O(5) quantum rotors on the honeycomb lattice with second neighbours

Each site of the infinite honeycomb lattice with second neighbours (short bonds to first and long bonds to second neighbours) has a unit vector n with 5 components, whose squared angular momentum L² has levels l(l + 3). A site has 3 short bonds and 6 long bonds.
H = ½ Σ L_i² − ½ Σ_short n_i·n_j − ¼ Σ_long n_i·n_j.
Bound the ground-state energy per site, e.

Bounds are rounded outwards (lower ones down, upper ones up). Gaps come from the printed bounds.

Write the coupling as −(3/2)n·γn, where the matrix γ has 1/6 on short bonds and 1/12 on long bonds. Then −1 ≤ γ ≤ 1, and dropping L² gives e ≥ −3/2. Next give each bond the share |γ_ij| of its ends' kinetic energy. Its ground state is rotation invariant, and there it is |γ_ij| times the pendulum L² − 3 cos θ, with cos θ = n_i·n_j, which is tridiagonal on the zonal harmonics C_l, since cos θ C_l = ((l + 3)C_(l+1) + l C_(l−1))/(2l + 3). Its off-diagonal entries are negative, so putting any positive numbers in place of the C_l bounds it by the least ratio of a row's value to its C_l. Successive ratios C_l/C_(l−1) = 0.142, 0.0833, 0.0609, 1, 1, … give at least −0.426. The shares add up to ½ per site, so e ≥ −0.213.

Completing a square gives L_i² ≥ div F_i − F_i² for any tangent field F_i. For a matrix B = b(γ), let F_i be the part of (Bn)_i tangent to the sphere, and s = n_i·(Bn)_i. Then L_i² ≥ 4(B_ii − s) + s² − (Bn)_i², and s² − 4s ≥ −4. What is left of H is a quadratic form in unit vectors, which its extreme eigenvalue bounds, so
e ≥ 2 tr b − 2 − ½ max(b² + 3γ),
with the trace taken per site and the maximum over −1 ≤ γ ≤ 1. Closed walks, with steps u = 1/6 and v = 1/12, give tr γ² = 3u² + 6v² = 1/8, tr γ³ = 18u²v + 12v³ = 7/144, tr γ⁴ = 15u⁴ + 180u²v² + 90v⁴ = 175/3456, tr γ⁵ = 240u⁴v + 1260u²v³ + 360v⁵ = 385/10368 and tr γ⁶ = 93u⁶ + 3240u⁴v² + 9450u²v⁴ + 2040v⁶ = 113/3456, while tr γ = 0.
b = 2.209 − 0.679γ has tr b = 2.209 and b² + 3γ = 4.879681 + 0.000178γ + 0.461041γ² ≤ 5.3409, so e ≥ −0.253.
b = 2.098 − 0.732γ − 0.18γ² has tr b = 2.0755 and b² + 3γ = 4.401604 − 0.071472γ − 0.219456γ² + 0.26352γ³ + 0.0324γ⁴ ≤ 4.4067, so e ≥ −0.053.
b = 2.087 − 0.721γ − 0.149γ² − 0.053γ³ has tr b ≈ 2.06580 and b² + 3γ = 4.355569 − 0.009454γ − 0.102085γ² − 0.006364γ³ + 0.098627γ⁴ + 0.015794γ⁵ + 0.002809γ⁶ ≤ 4.3558, so e ≥ −0.047.
The spherical model's b = √(4.28 − 3γ) has tr b ≥ 2.0491 by Gauss quadrature, so e ≥ −0.042.

From above, independent rotors with |ψ|² = exp(κ cos θ) have ⟨cos θ⟩ = m(κ) = I_(5/2)(κ)/I_(3/2)(κ) and energy ½κm − (3/2)m². No κ that was tried goes below 0. Let h = 3γn. The Jastrow state |ψ|² = exp(½β Σ n·h) has, by parts, the energy (½β − ½)⟨n·h⟩. Take β = 0.48. Given the neighbours, n·h has the mean |h|m(β|h|). As m(x)/x falls, |h| ≤ 3, and ⟨h²⟩ ≥ 9/8 by Griffiths' inequality, ⟨n·h⟩ ≥ (3/8)m(1.44) ≥ 0.1021, and e ≤ −0.026. Let |ψ|² be the distribution of the directions of Gaussian vectors, each component with covariance R = (3 + 2.7 − 3γ)^(−1/2). Their correlation ρ ≥ 0.0528 and 0.0289 across bonds gives ⟨n_i·n_j⟩ = (128/(45π))ρ ₂F₁(½, ½; 7/2; ρ²) ≥ 0.0478 and 0.0261. The kinetic energy is ⅛ of the Fisher information under rotations, which forgetting the lengths can't raise. So it is at most (5/2)(R_ii (R⁻¹)_ii − 1) ≤ 0.0296, and e ≤ 0.0296 − 3/4 × 0.0478 − 3/4 × 0.0261 ≤ −0.025.

The table collects the lower bounds, by the degree of b. Gaps to −0.026 are relative to the best trial state's |e|, 0.026.
method | e ≥ | gap | seconds
single bonds | −0.213 | 719% | –
degree 1 | −0.253 | 873% | 0.004
degree 2 | −0.053 | 104% | 0.006
degree 3 | −0.047 | 81% | 0.008
degree 5 | −0.043 | 65% | 0.02
degree 8 | −0.042 | 62% | 0.03
square root | −0.042 | 62% | 0.2
So −0.042 ≤ e ≤ −0.026. Second-order perturbation theory gives −(3/2 × 1/4 + 3 × 1/16)/20 ≈ −0.028, which isn't excluded. Spin waves give −3/2 + 2 × 1.689 ≈ 1.88, above a trial state.

With the coupling scaled, and the better lower bound's gap relative to the size of the upper bound:
factor | e ≥ (bonds) | e ≥ (square root) | e ≤ | state | gap
1/8 | −0.003530 | −0.000571 | −0.000438 | Jastrow | 30%
1/4 | −0.01403 | −0.00229 | −0.00175 | Jastrow | 31%
1/2 | −0.05545 | −0.00952 | −0.00692 | Jastrow | 38%
2 | −0.756 | −0.222 | −0.122 | Gaussian | 82%
4 | −2.35 | −1.25 | −0.91 | product | 37%
16 | −15.46 | −12.49 | −11.92 | product | 4.8%